Weighted clusters for the spin-1/2 ring-exchange model on the rutile net, J = (1, 1), K = −0.2

Spins 1/2 sit on the infinite rutile net (six- and three-coordinated sites). Its 3D cell has six sites (A1, A2, B1 to B4), and B3(−1,1,0) is B3 shifted by (−1,1,0) cells. Each cell's twelve bonds form two symmetry classes:
class 1, J₁ = 1: A1–B1, A1–B4, A2–B2, A2–B3(−1,1,0) (making three-site paths)
class 2, J₂ = 1: A1–B2, A1–B2(0,0,−1), A1–B3, A1–B3(0,0,−1), A2–B1(−1,0,0), A2–B1(−1,0,1), A2–B4(0,1,0), A2–B4(0,1,1) (making one-dimensional strands)
H = Σ J Sᵢ·Sⱼ + K Σ R counts each bond once, with K = −0.2 and ħ = 1. Each cell has a term R on the rings A1–B2–A1(0,0,1)–B3 and A2–B1(−1,0,1)–A2(0,0,1)–B4(0,1,1). It is the cyclic permutation of the four spins plus its inverse. Bound the ground-state energy per site, e.

Bounds are rounded outwards (lower ones down, upper ones up). Gaps and percentages come from the printed numbers.

Let c₁, c₂ be the means of ⟨S·S⟩ over each class and r that of ⟨R⟩ over the rings. Then e = (2/3)c₁ + (4/3)c₂ − (1/15)r. One bond has S·S = −3/4, 1/4 at total spin 0, 1, with levels −0.75, 0.25. R lies between −2 and 2. Term by term, e ≥ −2 × 0.75 − (1/3) × 0.4 > −1.6334.

Any state bounds e from above. These repeat a unit along the given cell vectors, perhaps with commuting or disjoint gates on top, so that interval arithmetic can evaluate them on the infinite lattice.
optimized unit | repeated by | e ≤
six unentangled spins | (1,0,0) (0,1,0) (0,0,1) | −0.5 + 10⁻⁶
one 12-site cluster | (1,0,0) (0,1,0) (0,0,2) | −0.5968
one 12-site cluster joined by three 4-site gates | (1,0,0) (0,1,0) (0,0,2) | −0.6403

For Anderson's cluster bound, spread one cell's total couplings, 4 for c₁, 8 for c₂ and −0.4 for r, over the matching terms in a cluster, to make an operator W. Averaged over its symmetry copies, ⟨W⟩ = 6e in the ground state, so e ≥ λ/6 for its lowest eigenvalue λ. The weights can be tuned, and other terms added with weights that cancel over equivalent places, since neither changes that average. These are six of 50 clusters tried with tuned weights, each the best trade-off of bound and simplicity in its size range, except V, picked as a weaker contrast:
I, a class-2 bond with five of its seven neighbours: A1, B2, B3, A1(0,0,1), B2(0,0,−1), B1, B4
II, A1 with its six neighbours and two further sites: A1, B1, B4, B2, B3, B2(0,0,−1), B3(0,0,−1), A1(0,0,1), A1(0,0,−1)
III, A1 with its six neighbours and four further sites: A1, B1, B4, B2, B3, B2(0,0,−1), B3(0,0,−1), A1(0,0,1), A1(0,0,−1), A2(0,−1,0), A2(0,−1,−1)
IV, A1 with its six neighbours and six further sites: A1, B1, B4, B2, B3, B2(0,0,−1), B3(0,0,−1), A1(0,0,1), A1(0,0,−1), B2(0,0,1), B3(0,0,1), B2(0,0,−2), B3(0,0,−2)
V, A1 with four of its six neighbours and eight further sites: A1, B2, B3, B2(0,0,−1), B3(0,0,−1), A2, A2(0,0,−1), A2(1,−1,0), A2(1,−1,−1), B1(−1,0,0), B1(0,−1,0), B4(1,0,0), B4(0,1,0)
VI, a class-2 square with eight of its ten neighbours and four further sites: A1, B2, A1(0,0,1), B3, B1, B4, B1(0,0,1), B4(0,0,1), A2(1,0,0), A2(0,−1,0), B2(0,0,1), B2(0,0,−1), B3(0,0,1), B3(0,0,−1), A1(0,0,−1), A1(0,0,2)

The table has certified lower bounds on e, with the number of free weights in brackets. The gap is from a row's best bound to the best trial state's energy, relative to 0.6236, that state's depth below the infinite-temperature energy −1/60.
cluster | sites | bonds by class | equal weights | tuned weights | added pair terms | added four-site terms | gap | seconds
I | 7 | 2+5 | −0.8256 | −0.7439 (4) | −0.7412 (6) | −0.7360 (20) | 15% | <0.1
II | 9 | 2+8 | −0.8032 | −0.6860 (1) | none free | none free | 7.3% | 0.2
III | 11 | 2+10 | −0.8149 | −0.6860 (3) | −0.6860 (7) | −0.6860 (44) | 7.3% | 0.7
IV | 13 | 2+12 | −0.7492 | −0.6859 (2) | −0.6830 (6) | −0.6826 (54) | 6.8% | 3
V | 13 | 4+12 | −0.8517 | −0.8256 (1) | −0.8172 (2) | none free | 28% | 0.8
VI | 16 | 4+16 | −0.7777 | −0.6828 (4) | −0.6805 (10) | not run | 6.4% | 11
On VI, tuned weights close 69% of the gap from −0.7777 and added pair terms 1.7%. The 11 sites of III beat the 13 of V by 0.1312.

Number the sites of II from 1 to 9. Each row's terms share its weight evenly.
for | terms | equal weight | mean in a ground state of that W | tuned weight
c₁ | 1–2, 1–3 | 4 | −0.376 | 4
c₂ | 1–4, 1–5, 1–6, 1–7 | 4 | −0.264 | 8.36
c₂ | 4–8, 5–8, 6–9, 7–9 | 4 | −0.497 | −0.36
r | 1–4–8–5, 9–6–1–7 | −0.4 | 0.676 | −0.4
Equal weights let c₂ be −0.497 on 4–8 but −0.264 on the equivalent 1–4. Tuning gives these two terms the weights −0.090 and 2.1, and both means become −0.337 in a mixture of the tuned W's lowest states. For total Sᶻ = 1/2, 3/2, 5/2, 7/2, 9/2, W's lowest levels are −4.1159, −4.1159, −4.1153, −4.0655, 2.2000. With these rounded weights, interval Cholesky factorization proves W ≥ −4.1160, so e ≥ −0.6860.

The best lower bound is the table's entry for VI with added pair terms, whose certificate isn't printed. So −0.6805 ≤ e ≤ −0.6403, which is 0.1403 to 0.1805 below the unentangled state's −0.5. Diagonalizing 18 sites with periods (1,0,0) (0,1,1) (0,1,−2) gives an uncertified −0.6676.
uncertified mean | optimum of cluster VI | best trial state | difference × coefficient in e
c₁ | −0.3239 | −0.2541 | 0.0465
c₂ | −0.3255 | −0.3356 | −0.0135
r | 0.4573 | 0.3539 | 0.0069
The last column adds up to 0.0399, which differs from cluster VI's gap of 0.0402 owing to rounding.

Retuning cluster IV, without added terms, at other values of K gives these bounds, beside its uncertified means:
K | e ≥ | c₁ | c₂ | r
−0.8 | −0.8396 | −0.22 | −0.31 | 1.02
−0.6 | −0.7760 | −0.25 | −0.32 | 0.88
−0.4 | −0.7236 | −0.28 | −0.33 | 0.68
0 | −0.6659 | −0.34 | −0.33 | 0.15
0.2 | −0.6670 | −0.36 | −0.31 | −0.20
0.6 | −0.7428 | −0.31 | −0.27 | −0.90
Used as a trial state at another K, the original ground state has energy e + ((1/3)r)(K + 0.2), which can't be below that row's bound. Since e ≤ −0.6403, K = 0.2 gives r ≥ (−0.6670 + 0.6403)/(2/15) ≥ −0.201 and K = −0.8 gives r ≤ (−0.8396 + 0.6403)/(−0.2) ≤ 0.997.